Closing an energy window from both sides: 10 electrons in 8 orbitals of the molecule NCON=O with its C–O3 bond stretched to 2.35 Å

The molecule CH₄N₂O₂ (SMILES NCON=O, with its heavy atoms numbered from the left), with its C–O3 bond stretched from 1.46 to 2.35 Å. Its heavy atoms lie in the xy plane. Bond lengths in Å: N1–C 1.41; N4–O5 1.20. We keep 10 electrons in 8 localized RHF/6-31G orbitals, and freeze the other 30. Filled in the mean field: 1 = σ(N4–O5), 2 = s(O3), 3 = p(O3), 4 = πz(N4–O5), 5 = pz(O3). Empty: 6 = σ*(N1–C–O3), 7 = πz*(N4–O5), 8 = σ*(N4–O5).

H = Σ h_pq E_pq + ½ Σ (pq|rs)(E_pq E_rs − δ_qr E_ps), where E_pq = a_p†a_q + b_p†b_q, and a and b annihilate up and down electrons. Our bounds are for this finite model, defined by these rounded integrals, with h_pq = h_qp, (pq|rs) = (qp|rs) = (rs|pq) and all others zero. Repulsion integrals under 12 were replaced by their mean field. All energies are in millihartree.
h11 = −5167, h22 = −5313, h33 = −4650, h44 = −3927, h55 = −4791, h66 = −2496, h77 = −3926, h88 = −3641, h12 = 5, h13 = −66, h16 = 52, h18 = −64, h23 = 99, h26 = −355, h36 = −711, h38 = 96, h45 = −55, h47 = −180, h57 = 306, h68 = 77
(11|11) = 908, (11|22) = 274, (11|33) = 294, (11|44) = 633, (11|55) = 327, (11|66) = 195, (11|77) = 592, (11|88) = 800, (22|22) = 816, (22|33) = 679, (22|44) = 247, (22|55) = 675, (22|66) = 335, (22|77) = 345, (22|88) = 282, (33|33) = 668, (33|44) = 262, (33|55) = 605, (33|66) = 333, (33|77) = 348, (33|88) = 301, (44|44) = 598, (44|55) = 293, (44|66) = 183, (44|77) = 524, (44|88) = 603, (55|55) = 676, (55|66) = 291, (55|77) = 396, (55|88) = 334, (66|66) = 509, (66|77) = 207, (66|88) = 195, (77|77) = 582, (77|88) = 591, (88|88) = 766
(14|14) = 62, (17|17) = 26, (18|18) = 203, (23|23) = 124, (25|25) = 116, (26|26) = 32, (27|27) = 20, (35|35) = 31, (36|36) = 69, (45|45) = 16, (47|47) = 160, (48|48) = 30, (57|57) = 79, (78|78) = 38
(11|16) = −23, (11|18) = −27, (11|26) = 15, (11|36) = 33, (11|38) = 41, (11|47) = −24, (11|57) = 91, (22|18) = 34, (22|23) = −22, (22|26) = 91, (22|36) = 130, (22|38) = −57, (22|45) = −13, (22|47) = 51, (22|57) = −150, (22|68) = −20, (33|18) = 35, (33|23) = −31, (33|26) = 53, (33|36) = 124, (33|38) = −49, (33|47) = 49, (33|57) = −113, (33|68) = −19, (44|16) = −15, (44|18) = −68, (44|36) = 26, (44|38) = 30, (44|45) = −12, (44|47) = −84, (44|57) = 79, (55|18) = 45, (55|23) = −23, (55|26) = 63, (55|36) = 119, (55|38) = −38, (55|47) = 63, (55|57) = −122, (55|68) = −16, (66|23) = 39, (66|36) = −53, (66|38) = −16, (66|57) = −37, (77|18) = 44, (77|26) = 22, (77|36) = 51, (77|38) = 17, (77|45) = 22, (77|47) = 47, (77|57) = 64, (88|16) = −20, (88|18) = −19, (88|26) = 14, (88|36) = 37, (88|38) = 37, (88|47) = −18, (88|57) = 88
(13|18) = 18, (13|47) = 13, (14|58) = 12, (14|78) = 42, (17|48) = 26, (17|78) = 12, (18|45) = 39, (18|47) = 139, (23|26) = 30, (23|28) = −19, (23|36) = −13, (25|27) = −47, (25|56) = 12, (26|36) = 29, (26|57) = −20, (36|38) = −13, (36|47) = 15, (36|57) = −30, (38|57) = 23, (45|47) = 45, (45|57) = 14

We want a narrow window on the energy E of the lowest singlet. Is the lower bound or the trial state more at fault? The variational 2-RDM (two-electron reduced density matrix) lower bound, or bootstrap, is a semidefinite program. Its unknowns are the one- and two-body moments (expectation values), and it minimizes ⟨H⟩ under conditions that the true state meets. The moments that it finds, the minimizer, need not be those of any state. They can be taken real, and averaged over spin rotations and the changes of orbitals' signs that leave H unchanged. We start with the sum rules ⟨N⟩ = 10, ⟨E_pq N⟩ = 10⟨E_pq⟩ and ⟨S²⟩ = 0, and with ⟨O†O⟩ ≥ 0 for every O that removes two electrons (the P condition), adds two (Q) or moves one (G). At each step we try further conditions, going on to larger ones, up to a limit, if none gains much. We shortlist them by their results, and from that list keep the cheapest that gains at least half as much as the best. We then try some larger trial states, and take the smallest that would gain more than that condition did. As if full CI were out of reach, we allow at most 999 coefficients.

For orbital 1, say, α1 = a1†a1, β1 = b1†b1, α1′ = 1 − α1, n1 = E11, m1 = 2 − n1, S1 is its spin, and z1, s1 and d1 project on zero, single and double occupation. A configuration lists the number of electrons in each orbital. The upper bound comes from a cheap configuration-interaction (CI) trial state, here CI in the configurations 22222000, 12212011, 22202020, 02222002, 22220020 and 22022200, at −27641.362. Its main configurations, with their weights rounded down, are 22222000 95.9%, 22202020 2.1%, 12212011 0.88%, 22022200 0.36%, 02222002 0.35%, 22220020 0.35%. We start from the minimizer's likeliest configuration, and add others, now and later, in order of their gains in perturbation theory. Numbers are computed in floating point unless they are called proved. Proved bounds are rounded outwards. Unproved energies and gains can be off by 1 in their last digit, as we round them so that they add up. Working uses the printed numbers, an expectation value given without working uses the unrounded moments, and a 0 may be a small number rounded.

Step 1. P, Q and G give −27671.077, which leaves a gap of 29.715. We show a few of the moments, rounded, in units of 10⁻⁴. We mostly pick ones that differ a lot from the trial state's, or that a test below depends on.
moment | meaning | trial state | minimizer
d8 | σ*(N4–O5) doubly occupied | 36 | 67
m3 | holes in p(O3) | 73 | 506
n6 | electrons in σ*(N1–C–O3) | 73 | 662
S1·S8 | spin correlation of σ(N4–O5) and σ*(N4–O5) | −55 | −71
S4·S8 | spin correlation of πz(N4–O5) and σ*(N4–O5) | 20 | 39
E63 | an electron from p(O3) to σ*(N1–C–O3) | 0 | −1327
E74 | an electron from πz(N4–O5) to πz*(N4–O5) | 0 | 977
Against the trial state, the minimizer changes the terms of H that move no electrons by +56.86. Among the others, it saves most on moving an electron from p(O3) to σ*(N1–C–O3) (−10.27), then an electron from πz(N4–O5) to πz*(N4–O5) (−8.96), then a pair from πz(N4–O5) to πz*(N4–O5) (−8.90).
With K = n6 + n7 + n8 electrons excited, ⟨K(K − 1)⟩/⟨K⟩ would be 1 for double excitations alone. It is 1.00 in the trial state and 1.74 in the minimizer, whose excitations come in larger bunches.

Erdahl's T1 condition is ⟨O†O + OO†⟩ ≥ 0 for any sum O of products of three annihilators. The three-body terms cancel. T2 is like T1, but for products of a creator followed by two annihilators. The negative eigenvalues of the whole T1 matrix, over spin orbitals, add up to −1886 in those units, with most weight on products of the orbitals 178 (11%), 478 (8%), 148 (7%) and 477 (6%). Those of T2 add up to −10573, led by 5†47 (3%), 4†57 (2%), 8†78 (2%) and 7†46 (2%).

To find the numbered tests, we scan thousands of simple inequalities at the minimizer, and pick a few that it breaks, favouring short ones with a large estimated gain.

(1) W = 2 S1·S8 + S7·S8 vanishes unless σ*(N4–O5) has an unpaired electron. If only orbital 1 has one too, W ≥ −3/2, and if only 7 has, W ≥ −¾. If both have, W is ¾ in the quartet and −¾ ± ½√3 in the doublets. So, rounding down, W ≥ −(13/8) s8.
⟨(13/8) s8 + 2 S1·S8 + S7·S8⟩ = (13/8)(96) + 2(−71) + (−59) = −45, which is impossible. The trial state gives 2.3.

(2) The spin of πz(N4–O5) can couple to σ*(N4–O5) only while that holds one electron, and S4·S8 is −¾ in a singlet and ¼ in a triplet. So S4·S8 ≤ ¼ s8.
⟨¼ s8 − S4·S8⟩ = ¼(96) − 39 = −15, which is impossible. The trial state gives 2.3.

Braces limit O to some orbitals. Three sets in braces give the orbitals for each of O's three factors. Doublet or quartet limits O to that spin. We can ask that a few orbitals have a positive reduced density matrix, with only the electron numbers and spins that the other orbitals can complete. Its higher moments are new unknowns, shared with any other condition on those orbitals.
A condition's cost is its number of Lagrange multipliers: one for an equation or inequality, and r(r + 1)/2 for each spin block with r rows, which makes 6304 for P, Q and G. Its least eigenvalue is that of its matrix at the current minimizer, in the moments' units, with a row for each distinct product of operators. Its gain is the rise in the bound when we add it and solve again. A density matrix has a row for each allowed state. Higher moments are chosen to make the least eigenvalue as large as possible, even where kept conditions share them.
To search for good orbitals for a type of condition, we estimate the gains of many choices, solve with up to three of the most promising, and list the best. Other candidates may just take the orbitals of a numbered test. In all we solve with 11 conditions, and list 8.
condition | cost | least eigenvalue | gain
(2) alone | 1 | – | 0.104
density matrix of {4,8} | 15 | −7.7 | 0.104
density matrix of {1,7,8} | 105 | −2.2 | 0.799
density matrix of {4,5,7} | 105 | −4.6 | 0.872
quartet T2 on {1,4,8}†{1,7,8}{4,7,8} | 171 | −22 | 0.727
T1 on {4,5,7,8} | 220 | −65 | 0.980
(1) for every choice of orbitals | 336 | – | 0.262
T2 on {4,5,6,7}†{1,3}{1,8} | 484 | −36 | 0.991
We keep the density matrix of {4,5,7}, and the gap falls to 28.843.

We can also lower the upper bound. The trial state has 7 coefficients, one for each spin-adapted configuration, and we try some with more.
trial state | coefficients | fall in energy
the same CI with 22121110, 22212010, 12202021 and 21122200 added | 12 | 7.479
the same CI with 22121110, 22212010, 12202021, 21122200, 02202022, 22121011, 21221110 and 22112110 added | 19 | 11.100
CISD (up to two electrons moved from 22222000) | 136 | 12.882
multireference CISD (up to two electrons moved from 22222000, 22202020 or 12212011) | 463 | 17.416
We move to the same CI with 22121110, 22212010, 12202021 and 21122200 added, at −27648.841, and the gap falls to 21.364.

Step 2.
moment | meaning | trial state | minimizer
m3 | holes in p(O3) | 103 | 509
n6 | electrons in σ*(N1–C–O3) | 109 | 605
m1m5 | holes in σ(N4–O5) times holes in pz(O3) | 0 | 136
S1·S7 | spin correlation of σ(N4–O5) and πz*(N4–O5) | 21 | 43
E63 | an electron from p(O3) to σ*(N1–C–O3) | 0 | −1380
⟨K(K − 1)⟩/⟨K⟩ is 1.61, against 0.97 in the trial state.

The negative eigenvalues of T1 add up to −1718, led by 178 (12%), 148 (9%), 478 (7%) and 138 (6%). Those of T2 add up to −9438, led by 8†78 (2%), 5†18 (2%), 5†17 (2%) and 7†46 (2%).

(3) The spin of πz*(N4–O5) can couple to σ(N4–O5) only while that holds one electron. So S1·S7 ≤ ¼ s1.
⟨¼ s1 − S1·S7⟩ = ¼(110) − 43 = −15.5, which is impossible. The trial state gives 3.5. Mixing in 15.5/19 ≈ 82% of the trial state would repair it, so alone it can close at most that much of the gap.

(4) An odd number of electrons in σ(N4–O5), pz(O3) and σ*(N4–O5) leaves a net spin. With Y = m1 − m5 − n8 + 1 and T = S1 − S5 + S8, Y + 2Tz is odd, so its square is at least 1, and averaging over rotations gives 3Y² + 4T² ≥ 3.
⟨Y²⟩ = ⟨1 + 3 m1 − m5 − n8 + 2 z1 + 2 z5 + 2 d8 − 2 m1m5 − 2 m1n8 + 2 m5n8⟩ = 10000 + 3(219) − 255 − 233 + 2(55) + 2(71) + 2(69) − 2(136) − 2(331) + 2(70) = 9765
⟨T²⟩ = ⟨¾ s1 + ¾ s5 + ¾ s8 − 2 S1·S5 + 2 S1·S8 − 2 S5·S8⟩ = ¾(110) + ¾(112) + ¾(94) − 2(14) + 2(−71) − 2(1) = 65
⟨3Y² + 4T² − 3⟩ = 3(9765) + 4(65) − 30000 = −445, which is impossible. The trial state gives 93.

We solve with 12 conditions, and list 8.
condition | cost | least eigenvalue | gain
(3) alone | 1 | – | 0.120
density matrix of {1,7} | 15 | −8.0 | 0.120
density matrix of {1,7,8} | 105 | −2.2 | 0.932
(4) for every choice of orbitals | 168 | – | 0.492
T1 on {1,4,7,8} | 220 | −30 | 1.402
quartet T2 on {1,3,4,5,6,7,8}†{1,8}{4,8} | 231 | −19 | 0.809
T2 on {4,5,6,7}†{1,3}{1,8} | 484 | −37 | 1.368
T2 on {1,5,6,7,8}†{1}{3,4,8} | 585 | −34 | 1.310
The last addition has raised the gain of T2 on {4,5,6,7}†{1,3}{1,8} from 0.991 to 1.368. We keep the density matrix of {1,7,8}, and the gap falls to 20.432.

trial state | coefficients | fall in energy
the same CI with 22122100, 02202022, 22121011 and 22112110 added | 18 | 4.445
CI with a fixed number of electrons in each group of orbitals (2 in {1,8}, 2 in {2}, 2 in {3,6}, 2 in {4,7}, 2 in {5}) | 37 | −3.322
CI with no singly occupied orbital (DOCI) | 56 | −24.799
CISD (up to two electrons moved from 22222000) | 136 | 5.403
We move to the same CI with 22122100, 02202022, 22121011 and 22112110 added, at −27653.286, and the gap falls to 15.987.

Step 3.
moment | meaning | trial state | minimizer
m3 | holes in p(O3) | 216 | 519
n6 | electrons in σ*(N1–C–O3) | 219 | 603
m3n8 | holes in p(O3) times electrons in σ*(N4–O5) | 5 | 171
m4n8 | holes in πz(N4–O5) times electrons in σ*(N4–O5) | 112 | 235
E63 | an electron from p(O3) to σ*(N1–C–O3) | −914 | −1408
Against the trial state, the minimizer changes the terms of H that move no electrons by +35.69. Among the others, it saves most on moving an electron from p(O3) to σ*(N1–C–O3) (−7.57), then an electron from pz(O3) to πz*(N4–O5) (−5.10), then a pair from πz(N4–O5) to πz*(N4–O5) (−4.51).
⟨K(K − 1)⟩/⟨K⟩ is 1.57, against 0.94 in the trial state.

The negative eigenvalues of T1 add up to −1364, led by 478 (10%), 148 (10%), 138 (9%) and 178 (8%). Those of T2 add up to −7684, led by 6†18 (2%), 5†18 (2%), 1†57 (2%) and 8†78 (2%).

(5) This tests the amplitude for moving an electron from σ(N4–O5) to σ*(N1–C–O3) with the T1 operators u = a1a4b8, v = b1a4a8 and w = a4a6b8, writing (u,v) for ⟨u†v + vu†⟩.
(u,u) = ⟨α1α4β8 + α1′α4′β8′⟩ = ⟨½ n8 + ¼ m1m4 − ¼ m1n8 − ¼ m4n8 + ⅓ S1·S4 − ⅓ S1·S8 − ⅓ S4·S8⟩ = ½(239) + ¼(160) − ¼(312) − ¼(235) + ⅓(−36) − ⅓(−73) − ⅓(39) ≈ 22.1
(v,v) = ⟨β1α4α8 + β1′α4′α8′⟩ = ⟨½ n8 + ¼ m1m4 − ¼ m1n8 − ¼ m4n8 − ⅓ S1·S4 − ⅓ S1·S8 + ⅓ S4·S8⟩ = ½(239) + ¼(160) − ¼(312) − ¼(235) − ⅓(−36) − ⅓(−73) + ⅓(39) ≈ 72
(w,w) = ⟨α4α6β8 + α4′α6′β8′⟩ = ⟨½ m4 − ¼ m4n6 − ¼ m4n8 + ¼ n6n8 + ⅓ S4·S6 − ⅓ S4·S8 − ⅓ S6·S8⟩ = ½(892) − ¼(353) − ¼(235) + ¼(258) + ⅓(−32) − ⅓(39) − ⅓(25) = 331.5
(u,v) = ⟨−a1†b8†b1a8⟩ = ⟨⅔ S1·S8⟩ = ⅔(−73) ≈ −49
(u,w) = ⟨a6†a1α4′ − a6†a1β8⟩ = ⟨⅙ E61m4 − ⅓ E61n8 + ⅙ E64E41 − ⅙ E81E68⟩ = ⅙(−180) − ⅓(−6) + ⅙(−136) − ⅙(6) ≈ −52
(v,w) = ⟨a6†b8†b1a8⟩ = ⟨⅙ E61n8 + ⅓ E81E68⟩ = ⅙(−6) + ⅓(6) = 1
For O = 8u + 5v + w, (O,O) = 64(22.1) + 25(72) + 331.5 + 80(−49) + 16(−52) + 10(1) ≈ −1196, which is impossible. The trial state gives 529. So alone it can close at most 1196/1725 ≈ 69% of the gap.

(6) An odd number of electrons in σ(N4–O5), p(O3) and σ*(N4–O5) leaves a net spin. With Y = m1 + m3 − n8 − 1 and T = S1 + S3 + S8, Y + 2Tz is odd, so 3Y² + 4T² ≥ 3.
⟨Y²⟩ = ⟨1 − m1 − m3 + 3 n8 + 2 z1 + 2 z3 + 2 d8 + 2 m1m3 − 2 m1n8 − 2 m3n8⟩ = 10000 − 213 − 519 + 3(239) + 2(53) + 2(124) + 2(59) + 2(62) − 2(312) − 2(171) = 9615
⟨T²⟩ = ⟨¾ s1 + ¾ s3 + ¾ s8 + 2 S1·S3 + 2 S1·S8 + 2 S3·S8⟩ = ¾(108) + ¾(271) + ¾(122) + 2(10) + 2(−73) + 2(−41) ≈ 168
⟨3Y² + 4T² − 3⟩ = 3(9615) + 4(168) − 30000 = −483, which is impossible. The trial state gives 94.

Three-positivity is ⟨O†O⟩ ≥ 0 for every O with terms of degree one and three, with the three-body moments as new unknowns.
We solve with 13 conditions, and list 9.
condition | cost | least eigenvalue | gain
(5) alone | 1 | – | 0.305
(6) for every choice of orbitals | 56 | – | 0.157
density matrix of {1,3,8} | 105 | −1.3 | 0.226
T1 on {1,3,4,8} | 220 | −21 | 0.563
T1 on {1,4,7,8} | 220 | −25 | 0.802
T2 on {3,5,6,7}†{1,3}{3,8} | 484 | −34 | 0.898
quartet T2 on {1,3,4,5,7,8}†{1,6,8}{4,6,8} | 666 | −20 | 0.775
density matrix of {1,4,6,8} | 902 | −0.83 | 1.342
three-positivity on {1,5,8} | 1094 | −9.8 | 0.181
We keep T1 on {1,4,7,8}, and the gap falls to 15.185.

trial state | coefficients | fall in energy
CISD (up to two electrons moved from 22222000) | 136 | 0.958
multireference CISD (up to two electrons moved from 22222000, 22202020 or 12212011) | 463 | 5.492
CISDT (up to three electrons moved from 22222000) | 466 | 5.678
CI with at most two singly occupied orbitals | 476 | −22.322
We move to CISD (up to two electrons moved from 22222000), at −27654.244, and the gap falls to 14.227.

Step 4.
moment | meaning | trial state | minimizer
m3 | holes in p(O3) | 224 | 523
n6 | electrons in σ*(N1–C–O3) | 236 | 603
z5 | pz(O3) empty | 27 | 58
S5·S7 | spin correlation of pz(O3) and πz*(N4–O5) | −33 | −81
E63 | an electron from p(O3) to σ*(N1–C–O3) | −962 | −1414
⟨K(K − 1)⟩/⟨K⟩ is 1.51, against 0.90 in the trial state.

The negative eigenvalues of T1 add up to −1276, led by 138 (11%), 178 (9%), 148 (7%) and 478 (7%). Those of T2 add up to −7481, led by 6†18 (2%), 3†47 (2%), 8†78 (2%) and 1†57 (2%).

(7) W = 8 S5·S7 + 5 S5·S6 vanishes unless pz(O3) has an unpaired electron. If only orbital 7 has one too, W ≥ −6, and if only 6 has, W ≥ −15/4. If both have, W is 13/4 in the quartet and −27/4 or ¼ in the doublets. So W ≥ −(27/4) s5.
⟨(27/4) s5 + 8 S5·S7 + 5 S5·S6⟩ = (27/4)(121) + 8(−81) + 5(−48) ≈ −71, which is impossible. The trial state gives 46.

We solve with 11 conditions, and list 7.
condition | cost | least eigenvalue | gain
density matrix of {5,6,7} | 105 | −0.67 | 0.125
T1 on {1,3,6,8} | 220 | −28 | 0.436
(7) for every choice of orbitals | 336 | – | 0.035
density matrix of {1,3,6,8} | 902 | −1.1 | 1.146
density matrix of {1,4,6,8} | 902 | −0.85 | 0.839
doublet T2 on {3,5,6,7}†{3,8}{1,3,7} | 990 | −33 | 0.657
T2 on {3,5,6,7}†{1,8}{1,3,5} | 1200 | −33 | 0.815
We keep the density matrix of {1,3,6,8}, and the gap falls to 13.081.

trial state | coefficients | fall in energy
the same CI with 02202022, 12202021 and 22102120 added | 139 | 2.644
multireference CISD (up to two electrons moved from 22222000 or 22202020) | 228 | 3.772
multireference CISD (up to two electrons moved from 22222000, 22202020 or 12212011) | 463 | 4.534
CISDT (up to three electrons moved from 22222000) | 466 | 4.720
We move to the same CI with 02202022, 12202021 and 22102120 added, at −27656.888, and the gap falls to 10.437.

Step 5.
moment | meaning | trial state | minimizer
m3 | holes in p(O3) | 263 | 518
n6 | electrons in σ*(N1–C–O3) | 275 | 584
m1m5 | holes in σ(N4–O5) times holes in pz(O3) | 0 | 85
S1·S5 | spin correlation of σ(N4–O5) and pz(O3) | 0 | 17
E63 | an electron from p(O3) to σ*(N1–C–O3) | −1176 | −1410
Against the trial state, the minimizer changes the terms of H that move no electrons by +27.47. Among the others, it saves most on moving an electron from p(O3) to σ*(N1–C–O3) (−6.07), then an electron from pz(O3) to πz*(N4–O5) (−4.70), then two electrons from σ(N4–O5) and πz(N4–O5) to πz*(N4–O5) and σ*(N4–O5) (−3.82).
⟨K(K − 1)⟩/⟨K⟩ is 1.38, against 0.94 in the trial state.

The negative eigenvalues of T1 add up to −821, led by 178 (10%), 148 (9%), 478 (8%) and 356 (6%). Those of T2 add up to −5180, led by 4†47 (2%), 7†47 (2%), 7†48 (2%) and 1†57 (2%).

(8) This tests the spins and occupations of σ(N4–O5), pz(O3) and σ*(N4–O5) with the T2 operators u = E51a8, v = E58a1 and w = E71a6.
(u,u) = ⟨m1 − ½ m1m5 − ½ m1n8 + ½ m5n8 − 2 S1·S5⟩ = 20
(v,v) = ⟨m1 − ½ m1m5 − ½ m1n8 + ½ m5n8 − 2 S5·S8⟩ = 37
(w,w) = ⟨n6 − ½ m1n6 + ½ m1n7 − ½ n6n7 − 2 S1·S7⟩ = 382
(u,v) = ⟨−½ m1 + ¼ m1m5 + ¼ m1n8 − ¼ m5n8 + S1·S5 − S1·S8 + S5·S8⟩ = 72
(u,w) = ⟨−½ E75E86⟩ = −72
(v,w) = ⟨−½ E85E76⟩ = 27
For O = 5u − 4v + w, (O,O) = 25(20) + 16(37) + 382 − 40(72) + 10(−72) − 8(27) = −2342, which is impossible. The trial state gives 900. So alone it can close at most 2342/3242 ≈ 72% of the gap.

We solve with 8 conditions, and list 5.
condition | cost | least eigenvalue | gain
(8) alone | 1 | – | 0.201
quartet T2 on {5,6,7}†{3,6,7,8}{5,6,7,8} | 465 | −12 | 0.158
density matrix of {1,4,6,8} | 902 | −0.21 | 0.672
density matrix of {1,5,6,8} | 902 | −0.39 | 0.292
doublet T2 on {1,4,5,7}†{1,8}{3,4,5,8} | 1830 | −27 | 0.396
We keep the density matrix of {1,4,6,8}, and the gap falls to 9.765.

trial state | coefficients | fall in energy
the same CI with 22021210, 22002220 and 22120120 added | 142 | 1.630
the same CI with 22021210, 22002220, 22120120, 22012210, 12112111, 12012211, 12211021 and 22120021 added | 153 | 3.113
multireference CISD (up to two electrons moved from 22222000 or 22202020) | 228 | 1.128
CISDTQ (up to four electrons moved from 22222000) | 901 | 4.713
We move to the same CI with 22021210, 22002220 and 22120120 added, at −27658.518, and the gap falls to 8.135.

We stop here, at our limit of five steps.

T2′ extends T2 by letting each of its two squares add its own single annihilators, on any of the same orbitals, to O.
These five additions cost 2234. Leaving out each addition in turn would lose 1.353, 0.212, 0.414, 0.979 and 0.672. For comparison, with the last trial state, P, Q and G would leave 6.643 with all of T1 at a cost of 15792, or 3.464 with all of T2′ at a cost of 164856.

For the conditions that we kept, the Lagrange multipliers write H as a constant plus terms with nonnegative expectation values (a sum-of-squares certificate, too long to print). Rounding them and the trial state, checking in exact arithmetic and rounding the result outwards proves −27666.654 ≤ E ≤ −27658.517.
Evaluating the certificate in the trial state shows where the remaining gap is, rounded so as to add up: 0.362 in P, 1.331 in Q, 5.014 in G, 0.375 in the density matrix of {4,5,7}, 0.110 in the density matrix of {1,7,8}, 0.303 in T1 on {1,4,7,8}, 0.425 in the density matrix of {1,3,6,8} and 0.215 in the density matrix of {1,4,6,8}. Full CI, which is affordable here, gives −27661.710, so 3.192 of the gap is the trial state's own error.